The four lowest ³P° levels of Ar¹⁴⁺, by Lehmann's method

Ar¹⁴⁺ has four electrons around a clamped point nucleus of charge Z = 18. In the continuum, H = Σᵢ(pᵢ²/2 − 18/rᵢ) + Σᵢ<ⱼ 1/rᵢⱼ hartree. The sector ³P° has spin 1, L = 1 and odd parity, with multiplets at E₁ ≤ E₂ ≤ …. Enclose E₁, E₂, E₃ and E₄.

Bounds and ranges are rounded outwards (lower ends down, upper ends up), with c and η rounded up. Gaps and the last table's ranges come from the printed numbers.

For a large nuclear charge Z, first-order perturbation theory gives:
order as Z → ∞ | configuration | energy | at Z = 18
1 | 1s²2s2p | −(5/4)Z² + 1.6241Z | −375.77
2 | 98.4% 1s²2s3p, 1.2% 1s²2p3d and 0.4% 1s²2p3s | −(85/72)Z² + 1.3217Z | −358.71
3 | 98.4% 1s²2p3s, 1.3% 1s²2p3d and 0.3% 1s²2s3p | −(85/72)Z² + 1.3699Z | −357.84
4 | 97.6% 1s²2p3d, 1.3% 1s²2s3p and 1.1% 1s²2p3s | −(85/72)Z² + 1.4228Z | −356.89
5 | 99.4% 1s²2s4p, 0.4% 1s²2p4d and 0.2% 1s²2p4s | −(37/32)Z² + 1.1966Z | −353.09

Lehmann's method needs a proved count of the ³P° levels below some ρ. Bazley's inequality 1/r₁₂ ≥ P(P r₁₂ P)⁻¹P gives solvable Hamiltonians below H, where P projects on pairs from a set of hydrogenic and compact Slater-type orbitals. All omitted orbitals of each l are lowered to the first of them (marked ≥) and feel no repulsion, so the lowest state that uses one is infinitely degenerate, and caps every bound.
orbitals | states | cap (core + omitted orbitals) | E₁ ≥ | E₂ ≥ | E₃ ≥ | E₄ ≥ | E₅ ≥
no repulsion | – | – | −405 | −382.5 | −382.5 | −382.5 | −374.625
1s–4s, 2p–4p, 3d–4d | 798 | ²S + ≥5p at −356.264 | −381.021 | −363.257 | −362.488 | −361.597 | −357.347
1s–4s, 2p–4p, 3d–4d + 2 compact | 1748 | ²S + ≥5p at −354.094 | −378.599 | −361.018 | −360.344 | −359.549 | −355.162
1s–5s, 2p–5p, 3d–4d + 5 compact | 8460 | ²P° + ≥5d at −352.507 | −377.714 | −360.296 | −359.554 | −358.877 | −354.478
1s–5s, 2p–5p, 3d–4d + 14 compact | 53810 | ²P° + ≥5d at −352.113 | −377.131 | −359.838 | −359.026 | −358.424 | −354.092

From above, 550 Gaussians exp(−Σ aᵢⱼ rᵢ·rⱼ) times one component of a vector u, with u linear in the rᵢ, projected on ³P°, give E₁ ≤ −376.7836, E₂ ≤ −359.476, E₃ ≤ −358.673 and E₄ ≤ −357.889. E₁ and E₂ are at least 16 apart; E₂ and E₃ are at least 0.45 apart; E₃ and E₄ are at least 0.24 apart; E₄ and E₅ are at least 3.7 apart. So exactly four levels lie below ρ = −354.092.

If (H − x)(H − ρ)/(H + c) is negative on a j-dimensional trial space, with H + c > 0, at least j levels lie between x and ρ. For normalized Ritz vectors ψᵢ with values Uᵢ, the inverse is needed only on Rᵢ = (H − Uᵢ)ψᵢ, and only from above (Goerisch). Split H into kinetic and potential energy, T + V. In this sector H ≥ −377.131, so a dilation gives 0.8T + V ≥ −377.131/0.8. Hence H + c ≥ 0.2(T + 40) for c = 480 ≥ 0.2 × 40 + 377.131/0.8. Heat kernels then give a matrix η ≥ ⟨Rᵢ,(T + 40)⁻¹Rⱼ⟩. As (ρ + c)/0.2 ≤ 630, level i loses about 630ηᵢᵢ/(ρ − Uᵢ) while that is well below the spacings. Otherwise a higher vector's loss can drag down the levels beneath it. The proved bounds solve the whole 4×4 problem, in ball arithmetic.
30 Gaussians (3.8 s): U = −376.114, −358.906, −357.755, −353.215. The last isn't below ρ, so this count gives no lower bound.
90 Gaussians (19 s):
  U₁ = −376.672, ‖R₁‖² = 9570, η₁₁ = 0.0948, proved E₁ ≥ −395.6
  U₂ = −359.287, ‖R₂‖² = 9700, η₂₂ = 0.135, proved E₂ ≥ −379.6
  U₃ = −358.572, ‖R₃‖² = 9150, η₃₃ = 0.0897, proved E₃ ≥ −373.7
  U₄ = −357.504, ‖R₄‖² = 11300, η₄₄ = 0.298, proved E₄ ≥ −369.6
250 Gaussians (130 s):
  U₁ = −376.774, ‖R₁‖² = 4280, η₁₁ = 0.00969, proved E₁ ≥ −377.044
  U₂ = −359.465, ‖R₂‖² = 4580, η₂₂ = 0.0116, proved E₂ ≥ −362.99
  U₃ = −358.660, ‖R₃‖² = 4230, η₃₃ = 0.0128, proved E₃ ≥ −360.80
  U₄ = −357.859, ‖R₄‖² = 4730, η₄₄ = 0.0314, proved E₄ ≥ −360.31
550 Gaussians (720 s):
  U₁ = −376.7836, ‖R₁‖² = 1590, loss ≈ 630 × 0.00144/22.7 = 0.040, proved E₁ ≥ −376.8235
  U₂ = −359.476, ‖R₂‖² = 1740, loss ≈ 630 × 0.00188/5.38 = 0.22, proved E₂ ≥ −359.698
  U₃ = −358.673, ‖R₃‖² = 1700, loss ≈ 630 × 0.00186/4.58 = 0.26, proved E₃ ≥ −358.946
  U₄ = −357.889, ‖R₄‖² = 1980, loss ≈ 630 × 0.00493/3.80 = 0.82, proved E₄ ≥ −358.681

Lower bounds with 550 Gaussians, and gaps relative to binding energies of about 30.3, 13.0, 12.2 and 11.4:
method | E₁ | E₂ | E₃ | E₄
comparison Hamiltonian | −377.131 (1.1%) | −359.838 (2.8%) | −359.026 (2.9%) | −358.424 (4.7%)
Lehmann without the weight 1/(H + c) | −881 (1700%) | −729 (2800%) | −683 (2700%) | −446.8 (780%)
one vector, ρ = the next comparison level | −376.8345 (0.17%) | −361.95 (19%) | −363.04 (36%) | −358.701 (7.1%)
one vector, ρ = the bound just proved for the level above | no bound | no bound | no bound | −358.701 (7.1%)
all four vectors together | −376.8235 (0.13%) | −359.698 (1.7%) | −358.946 (2.2%) | −358.681 (6.9%)
For E₁, moving ρ from −359.838 to −354.092 by including the higher vectors narrows the gap by a factor of 1.3.

The ³P° continuum starts at the lowest ²S level of Ar¹⁵⁺, which a separate calculation puts in [−346.500, −346.498]. The best enclosures follow, with each binding energy also written as 112.5/ν². The last two columns are the trial states', and uncertified.
i | Eᵢ | Eᵢ − E₁ | binding | ν | ⟨Σrᵢ⟩ | repulsion
1 | [−376.8235, −376.7836] | 0 | [30.283, 30.326] | [1.9260, 1.9275] | 0.848 | 27.19
2 | [−359.698, −359.476] | [17.08, 17.35] | [12.97, 13.20] | [2.919, 2.946] | 1.33 | 22.25
3 | [−358.946, −358.673] | [17.83, 18.16] | [12.17, 12.45] | [3.006, 3.041] | 1.32 | 22.99
4 | [−358.424, −357.889] | [18.35, 18.94] | [11.38, 11.93] | [3.070, 3.145] | 1.18 | 23.59